The order of the low levels of LiH₃⁴⁺ (centred triangle, R = 1.5 bohr)

Two electrons move in the continuum around fixed nuclei: Li, H(2) and H(3) form an equilateral triangle, at a distance R from H(1) at its centre, where R = 1.5. In atomic units Ĥ = h₁ + h₂ + 1/r₁₂, with h = −∇²/2 − 1/r_H(1) − 3/r_Li − 1/r_H(2) − 1/r_H(3). Energies omit the nuclear repulsion, 2·1/1.5 + 3/1.5 + 1/2.598 + 2·3/2.598 ≈ 6.028. The point group is C2v, with H(1) at (0, 0, −0.50), Li at (0, 0, 1.00), H(2) at (0, 1.30, −1.25) and H(3) at (0, −1.30, −1.25). Levels are numbered 1¹A₁, 2¹A₁, … in each sector. How much of their order can be proved?

Bounds are rounded outwards (lower ones down, upper ones up). Gaps come from the printed numbers.

The states of h below −0.91 are counted by the eigenvalues above 1 of its Birman–Schwinger kernel. Expanding that in 2024 Sturmians, with a bound on the rest, shows that eigenvalue number 28 is at most 0.967, so there are only 27: 12×a₁ + 6×b₂ + 6×b₁ + 3×a₂. Gaussian orbitals |i⟩ approximate those, and 2×b₂ + 3×a₁ + b₁ more allow for correlation. Bounds on their residuals prove h ≥ Σ eᵢ|i⟩⟨i| − 0.91(1 − P), where P projects on all 33. These are the main ones used below, with their radius about the centre of charge, their mean inverse distance from each kind of centre (which shows where they sit) and their e:

orbital | √⟨r²⟩ | ⟨1/r_H(1)⟩ | ⟨1/r_Li⟩ | ⟨1/r_H(2)⟩ | e
1a₁ | 1.12 | 0.69 | 2.98 | 0.39 | −5.955
2a₁ | 1.23 | 1.38 | 0.75 | 0.67 | −3.444
1b₂ | 1.72 | 0.69 | 0.63 | 0.65 | −2.647
1b₁ | 1.67 | 0.65 | 0.79 | 0.42 | −2.460
3a₁ | 2.0 | 0.71 | 0.64 | 0.64 | −2.246
4a₁ | 2.2 | 0.50 | 0.79 | 0.40 | −2.106
2b₂ | 2.0 | 0.56 | 0.66 | 0.64 | −2.106
5a₁ | 2.4 | 0.67 | 0.53 | 0.49 | −1.758
2b₁ | 2.2 | 0.56 | 0.54 | 0.46 | −1.754

Without repulsion a configuration has its bare energy, the sum of its e. A state with an electron outside P is only known to lie above −5.955 − 0.91 = −6.865, a ceiling on every bound from these orbitals. Bazley's projection restores part of the repulsion: by Cauchy–Schwarz, 1/r₁₂ is at least the operator that is (Q r₁₂ Q)⁻¹ on a set Q of configurations and 0 elsewhere, so that replacement lowers every level. Here Q holds all 1089 products, and the true Ĥ in the same space gives upper bounds (29 s). Each gap is relative to the level's distance below the one-electron ion at −5.953.

level | leading configuration (uncertified) | its bare energy | lower | upper | gap
1¹A₁ | (1a₁)² 95% | −5.955 − 5.955 = −11.910 | −10.363 | −10.202 | 3.8%
1³A₁ | 1a₁ 2a₁ 97% | −5.955 − 3.444 = −9.399 | −8.808 | −8.793 | 0.53%
2¹A₁ | 1a₁ 2a₁ 92% | −5.955 − 3.444 = −9.399 | −8.734 | −8.690 | 1.6%
1³B₂ | 1a₁ 1b₂ 92% | −5.955 − 2.647 = −8.602 | −8.079 | −8.066 | 0.62%
1¹B₂ | 1a₁ 1b₂ 88% | −5.955 − 2.647 = −8.602 | −8.063 | −8.047 | 0.76%
1³B₁ | 1a₁ 1b₁ 93% | −5.955 − 2.460 = −8.415 | −7.779 | −7.761 | 1.0%
1¹B₁ | 1a₁ 1b₁ 87% | −5.955 − 2.460 = −8.415 | −7.739 | −7.710 | 1.7%
2³A₁ | 1a₁ 3a₁ 87% | −5.955 − 2.246 = −8.201 | −7.687 | −7.663 | 1.4%
3¹A₁ | 1a₁ 3a₁ 85% | −5.955 − 2.246 = −8.201 | −7.640 | −7.592 | 2.9%
3³A₁ | 1a₁ 4a₁ 89% | −5.955 − 2.106 = −8.061 | −7.508 | −7.492 | 1.0%
2³B₂ | 1a₁ 2b₂ 88% | −5.955 − 2.106 = −8.061 | −7.489 | −7.463 | 1.7%
4¹A₁ | 1a₁ 4a₁ 80% | −5.955 − 2.106 = −8.061 | −7.451 | −7.408 | 3.0%
2¹B₂ | 1a₁ 2b₂ 81% | −5.955 − 2.106 = −8.061 | −7.442 | −7.396 | 3.2%
4³A₁ | 1a₁ 5a₁ 85% | −5.955 − 1.758 = −7.713 | −7.246 | −7.228 | 1.4%
2³B₁ | 1a₁ 2b₁ 88% | −5.955 − 1.754 = −7.709 | −7.243 | −7.217 | 2.1%
5¹A₁ | 1a₁ 5a₁ 69% | −5.955 − 1.758 = −7.713 | −7.228 | −7.198 | 2.4%
2¹B₁ | 1a₁ 2b₁ 81% | −5.955 − 1.754 = −7.709 | −7.220 | −7.180 | 3.3%

The same calculation puts every other level at −7.136 or above, so exactly 9·1 + 8·3 = 33 states lie lower, counting each level's spin and spatial degeneracy. The proved order is 1¹A₁ < 1³A₁ < 2¹A₁ < 1³B₂ < 1¹B₂ < 1³B₁ < 1¹B₁ < 2³A₁ < 3¹A₁ < 3³A₁ < 2³B₂ < {4¹A₁, 2¹B₂} < {4³A₁, 2³B₁, 5¹A₁, 2¹B₁}, with chains of overlapping enclosures in braces. Within braces, 4³A₁ lies below 2¹B₁.

Separate Temple–Lehmann bounds with correlated Gaussians narrow 1¹A₁ to [−10.21536671, −10.21535861], 1³A₁ to [−8.7951573, −8.7950899], 2¹A₁ to [−8.69622, −8.69601] and 1³B₂ to [−8.067847, −8.067669].

Where one configuration makes up at least half of both a triplet and a singlet of the same symmetry, the best of these enclosures test Hund's rule. The means are those of the pure configuration in each spin:

configuration | levels | ⟨r₁₂⟩ | ⟨1/r₁₂⟩ | singlet − triplet | lower level
1a₁ 2a₁ | 1³A₁, 2¹A₁ | 1.82, 1.74 | 0.632, 0.758 | [0.0988699, 0.0991473] | triplet
1a₁ 1b₂ | 1³B₂, 1¹B₂ | 2.01, 1.95 | 0.593, 0.657 | [0.004669, 0.020847] | triplet
1a₁ 1b₁ | 1³B₁, 1¹B₁ | 1.68, 1.59 | 0.709, 0.822 | [0.022, 0.069] | triplet
1a₁ 3a₁ | 2³A₁, 3¹A₁ | 2.27, 2.21 | 0.577, 0.672 | [0.023, 0.095] | triplet
1a₁ 4a₁ | 3³A₁, 4¹A₁ | 2.01, 1.98 | 0.592, 0.728 | [0.041, 0.100] | triplet
1a₁ 2b₂ | 2³B₂, 2¹B₂ | 2.16, 2.10 | 0.593, 0.678 | [0.021, 0.093] | triplet
1a₁ 5a₁ | 4³A₁, 5¹A₁ | 2.39, 2.37 | 0.500, 0.530 | [0.000, 0.048] | undecided
1a₁ 2b₁ | 2³B₁, 2¹B₁ | 2.44, 2.42 | 0.505, 0.547 | [−0.003, 0.063] | undecided